Frustrated array of π junctions on the Shastry–Sutherland lattice: moment bootstrap

On the infinite Shastry–Sutherland lattice (a square lattice with orthogonal diagonals in every second square), each site has a phase θ and an integer charge n = −i∂/∂θ. A site has 4 square bonds and 1 diagonal bond. With θ_ij = θ_i − θ_j,
H = ½ Σ n_i² + Σ_square cos θ_ij + ¼ Σ_diagonal cos θ_ij.
Bound the ground-state energy per site, e.

Bounds and proved ranges are rounded outwards (lower ends down, upper ends up). Gaps come from the rounded bounds.

A first lower bound is an uncertainty relation. Let C + iS = −Σ_square exp i(θ − θ_j) − ¼ exp i(θ − θ_diagonal) around a site, so that C² + S² ≤ 289/16. For A = n − i(1/3)S, A†A ≥ 0 reads n² ≥ (1/3)C − (1/9)S². A site's energy is at least ½n² − ½C ≥ (1/18)C² − (1/3)C − 289/288, so e ≥ −433/288.

Trial states give the upper bounds −0.9716 from a mean-field product with |⟨exp iθ⟩| = 0.86; −0.9880 from a product of clusters of 4 sites.

The bootstrap works with the moments of a large periodic lattice's ground state, which stays a ground state when averaged over the space group, complex conjugation, the global phase and (θ, n) → (−θ, −n). Let 1 be a neighbour of site 0 across a square bond and 2 be a neighbour across a diagonal bond, with a prime for another such neighbour, and average over the choices. Products are Weyl-ordered. Then
e = ½⟨n²⟩ + 2⟨cos(θ₀ − θ₁)⟩ + (1/8)⟨cos(θ₀ − θ₂)⟩.
Minimizing this under constraints that the ground state obeys gives a lower bound. For any operators O, the matrix ⟨O†O′⟩ is positive (positivity), and ⟨[H, O]⟩ = 0 (stationarity). As no O can lower the energy, the matrix G(O, O′) = ½⟨O†[H, O′] + O′†[H, O]⟩ is positive too (stability). For example,
⟨[H, n₀ exp i(θ₀ − θ₁)]⟩ = 1/2 + (3/2)⟨cos(θ₁ − θ₁′)⟩ + (1/8)⟨cos(θ₁ − θ₂)⟩ − ⟨n₀n₁ cos(θ₀ − θ₁)⟩ + ⟨n₀² cos(θ₀ − θ₁)⟩ − ½⟨cos(2θ₀ − 2θ₁)⟩ − (3/2)⟨cos(2θ₀ − θ₁ − θ₁′)⟩ − (1/8)⟨cos(2θ₀ − θ₁ − θ₂)⟩ = 0
⟨[H, n₀ exp i(θ₀ − θ₂)]⟩ = 1/8 + 2⟨cos(θ₁ − θ₂)⟩ − ⟨n₀n₂ cos(θ₀ − θ₂)⟩ + ⟨n₀² cos(θ₀ − θ₂)⟩ − (1/8)⟨cos(2θ₀ − 2θ₂)⟩ − 2⟨cos(2θ₀ − θ₁ − θ₂)⟩ = 0
G(n, n) = −2⟨cos(θ₀ − θ₁)⟩ − (1/8)⟨cos(θ₀ − θ₂)⟩
G(exp(iθ), exp(iθ)) = 1/2
G(n exp(iθ), n exp(iθ)) = 1/8 + (3/2)⟨n²⟩ − 2⟨cos(θ₀ − θ₁)⟩ − (1/8)⟨cos(θ₀ − θ₂)⟩
G(exp(iθ), n exp(iθ)) = 1/4 + ⟨n²⟩

The first rung is positivity for the operators 1, n₀, and n_j and exp ±iθ_0j for the 5 neighbours j of site 0. Later rungs add stationarity and stability, which grow with the moments in use, and these groups of operators (not counting any that the first rung has):
phases (17 operators): exp iθ within two steps
far (45 operators): n and exp iθ_ij on bonds with an end within one step
two-step (42 operators): exp iθ_ik for two-step paths ijk that contain site 0
doubles (70 operators): exp 2iθ_ij on bonds at site 0, and exp ±i(θ_ji + θ_jk) for paths ijk that contain site 0
kicks (32 operators): exp iθ_i times 1, n_i, n_j or exp iθ_ij on the same bonds
currents (20 operators): n_i exp ±iθ_ij there
Each dual certificate is checked in interval arithmetic. Its residual is controlled by a priori bounds from ⟨n²⟩ ≤ 4.3, which holds because e is at most the energy of n = 0.

Each row keeps the earlier constraints. Where there was a choice, the first column shows the gap that each candidate would leave, and the best was taken. Gaps to −0.9880 are relative to the best trial state's gain over the state n = 0, which is 0.9880.
gap if added | added | moments | largest matrix | e ≥ | gap | seconds (other candidates excluded)
– | first rung | 21 | 17 | −1.1343 | 15% | 0.02
phases 15%, far 12%, two-step 11%, doubles 7.9%, kicks 8.2%, currents 8.3%, stationarity 15%, stability 15% | doubles | 478 | 87 | −1.0663 | 7.9% | 0.4
phases 7.9%, far 5.5%, two-step 6.3%, kicks 7.8%, currents 6.1%, stationarity 7.9%, stability 7.9% | far | 822 | 132 | −1.0428 | 5.5% | 1
phases 5.5%, two-step 5.1%, kicks 5.5%, currents 4.1%, stationarity 5.5%, stability 5.5% | currents | 921 | 152 | −1.0289 | 4.1% | 2
phases 4.1%, two-step 4.0%, kicks 4.1%, stationarity 4.1%, stability 3.9% | stability | 2141 | 152 | −1.0267 | 3.9% | 14
phases 3.9%, two-step 3.8%, kicks 3.9%, stationarity 3.8% | stationarity | 2141 | 152 | −1.0255 | 3.8% | 20
phases 3.8%, two-step 3.7%, kicks 3.8% | two-step | 2619 | 188 | −1.0247 | 3.7% | 28
phases 3.7%, kicks 3.7% | phases | 2619 | 188 | −1.0247 | 3.7% | 30
– | kicks | 2658 | 188 | −1.0247 | 3.7% | 32
The last rung has 190 stationarity equations. Its gap is 4.7% without far, 4.4% without currents, 4.3% without doubles, 4.0% without stability, 3.8% without stationarity, 3.8% without two-step and still 3.7% without kicks or without phases.

Some optimal moments of the first and last rungs follow. They are uncertified, and quantities at an optimum use their unrounded values. Extremizing a moment on the last rung, with the energy held below the best trial state's, proves a range for it. A dash marks a first-rung moment that isn't in e, or a range that wasn't calculated.
moment | first rung | last rung | proved range
⟨n²⟩ | 0.61 | 0.79 | 0.71 to 0.87
⟨cos(θ₀ − θ₁)⟩ | −0.766 | −0.754 | −0.763 to −0.715
⟨cos(θ₀ − θ₂)⟩ | 0.737 | 0.720 | 0.640 to 0.734
⟨n₀n₁⟩ | – | −0.135 | –
⟨cos(2θ₀ − 2θ₁)⟩ | – | 0.324 | –
At the last optimum, G(exp(iθ), n exp(iθ))² ≤ G(exp(iθ), exp(iθ)) G(n exp(iθ), n exp(iθ)) reads 1.04² ≤ 0.500 × 2.72. In all, −1.0247 ≤ e ≤ −0.9880. Fitted to the last rung's moments, the operator A ≈ n₀ + 0.54i Σ_square sin θ_0j − 0.16i Σ_diagonal sin θ_0j + 0.078i Σ_square sin 2θ_0j + 0.041i Σ_diagonal sin 2θ_0j has ⟨A†A⟩ = 0.025 before rounding, against 0.79 for its first term alone, so its square is a nearly tight constraint.

With doubles, far, currents, stability and stationarity added, at other Josephson couplings:
factor | e ≥ | trial state's e | ⟨n²⟩
1/4 | −0.099 | −0.068 | 0.09 to 0.40
1/2 | −0.363 | −0.329 | 0.37 to 0.63
2 | −2.519 | −2.455 | 1.10 to 1.34
4 | −5.731 | −5.636 | 1.65 to 1.93